Rabi model with a Stark term: third level of a sector

A doublet (σz = ±1, σ₊ = σ₋† = |↑⟩⟨↓|) couples to an untruncated oscillator a. In units of a's quantum,
H = a†a + 0.5σz + 0.1σz a†a + 0.8(a + a†)(σ₊ + σ₋).
Enclose the third-lowest eigenvalue E among the states that H connects to |0,↓⟩ (no quanta).

Bounds are rounded outwards (lower ones down, upper ones up). Gaps come from the printed numbers.

aσ₊ annihilates |0,↓⟩, and a†σ₊ and a†σ₋ alternately generate |0,↓⟩, |1,↑⟩, |2,↓⟩, |3,↑⟩, |4,↓⟩, …. In this chain d(n) = ⟨n|H|n⟩ and β(n) = ⟨n−1|H|n⟩², counting sites from 0.
|2j,↓⟩: d(2j) = 2j − 0.5 − 0.1(2j) = 1.8j − 0.5, β(2j) = 0.64(2j).
|2j+1,↑⟩: d(2j+1) = (2j+1) + 0.5 + 0.1(2j+1) = 2.2j + 1.6, β(2j+1) = 0.64(2j+1).
Thus d = −0.5, 1.6, 1.3, 3.8, 3.1, 6, 4.9, 8.2, … and β = 0, 0.64, 1.28, 1.92, 2.56, 3.2, 3.84, 4.48, ….

For any weight q > 0, a link can lower the energy by at most qψ(n)² + (β/q)ψ(n−1)², by a completed square. So H ≥ diag R, with R(n) = d(n) − q(n) − β(n+1)/q(n+1) and q(0) = 0. For the tail, q(2j) = 0.32(2j) and q(2j+1) = 0.5(2j+1) give
R(2j) = 1.8j − 0.5 − 0.32(2j) − 1.28 = 1.16j − 1.78,
R(2j+1) = 2.2j + 1.6 − 0.5(2j+1) − 2 = 1.2j − 0.9.
Beyond site 10, R(n) ≥ R(11) = 5.1 ≥ x = 1.348, so there the pivots of H − x, eliminated inwards by p(n) = d(n) − x − β(n+1)/p(n+1), are at least q(n). From q(11) = 5.5, rounding down:
p(10): 7.152 − 7.04/5.5 → 5.872
p(9): 9.052 − 6.4/5.872 → 7.962
p(8): 5.352 − 5.76/7.962 → 4.628
p(7): 6.852 − 5.12/4.628 → 5.745
p(6): 3.552 − 4.48/5.745 → 2.772
p(5): 4.652 − 3.84/2.772 → 3.266
p(4): 1.752 − 3.2/3.266 → 0.772
p(3): 2.452 − 2.56/0.772 → −0.865
p(2): −0.048 + 1.92/0.865 → 2.171
p(1): 0.252 − 1.28/2.171 → −0.338
p(0): −1.848 + 0.64/0.338 → 0.045
With two negative pivots, Sylvester's law of inertia allows at most two levels below x, so E ≥ 1.348.

Cutting the chain after site 10 can only raise each level (Ritz). At x = 1.351, rounding up:
p(10): 7.149 → 7.149
p(9): 9.049 − 6.4/7.149 → 8.154
p(8): 5.349 − 5.76/8.154 → 4.643
p(7): 6.849 − 5.12/4.643 → 5.747
p(6): 3.549 − 4.48/5.747 → 2.77
p(5): 4.649 − 3.84/2.77 → 3.263
p(4): 1.749 − 3.2/3.263 → 0.769
p(3): 2.449 − 2.56/0.769 → −0.879
p(2): −0.051 + 1.92/0.879 → 2.134
p(1): 0.249 − 1.28/2.134 → −0.35
p(0): −1.851 + 0.64/0.35 → −0.022
Three are negative, so E < 1.351.

Likewise, with more digits and enough sites to converge, for levels 1 to 4:
level | uncoupled | lower | upper
1 | −0.5 | −0.8735 | −0.8734
2 | 1.3 | 0.0831 | 0.0832
3 | 1.6 | 1.3496 | 1.3497
4 | 3.1 | 2.4443 | 2.4444
Levels 1 and 2 stay at least 0.956 apart.

Levels 2 to 4 have the mean spacing D ≈ 1.18. Each row is a separate certificate, whose pivots keep more digits than the worked ones.
last site kept | lower (pivots) | upper (chain cut there) | gap/D | time
2 | 0.30 (tail) | 2.71 | 2.0 | 3 ms
3 | 0.54 (tail) | 2.36 | 1.5 | 3 ms
5 | 1.24 | 1.51 | 0.23 | 3 ms
8 | 1.3482 | 1.3511 | 0.0025 | 3 ms
10 | 1.349664 | 1.349703 | 3.3e-5 | 3 ms
13 | 1.349684723 | 1.349684748 | 2.1e-8 | 4 ms
(tail): set by the least R further out.

The uncertified eigenvector's largest weights are 46% on |4,↓⟩, 15% on |1,↑⟩ and 14% on |5,↑⟩, with ⟨a†a⟩ ≈ 3.56 and ⟨σz⟩ ≈ −0.194.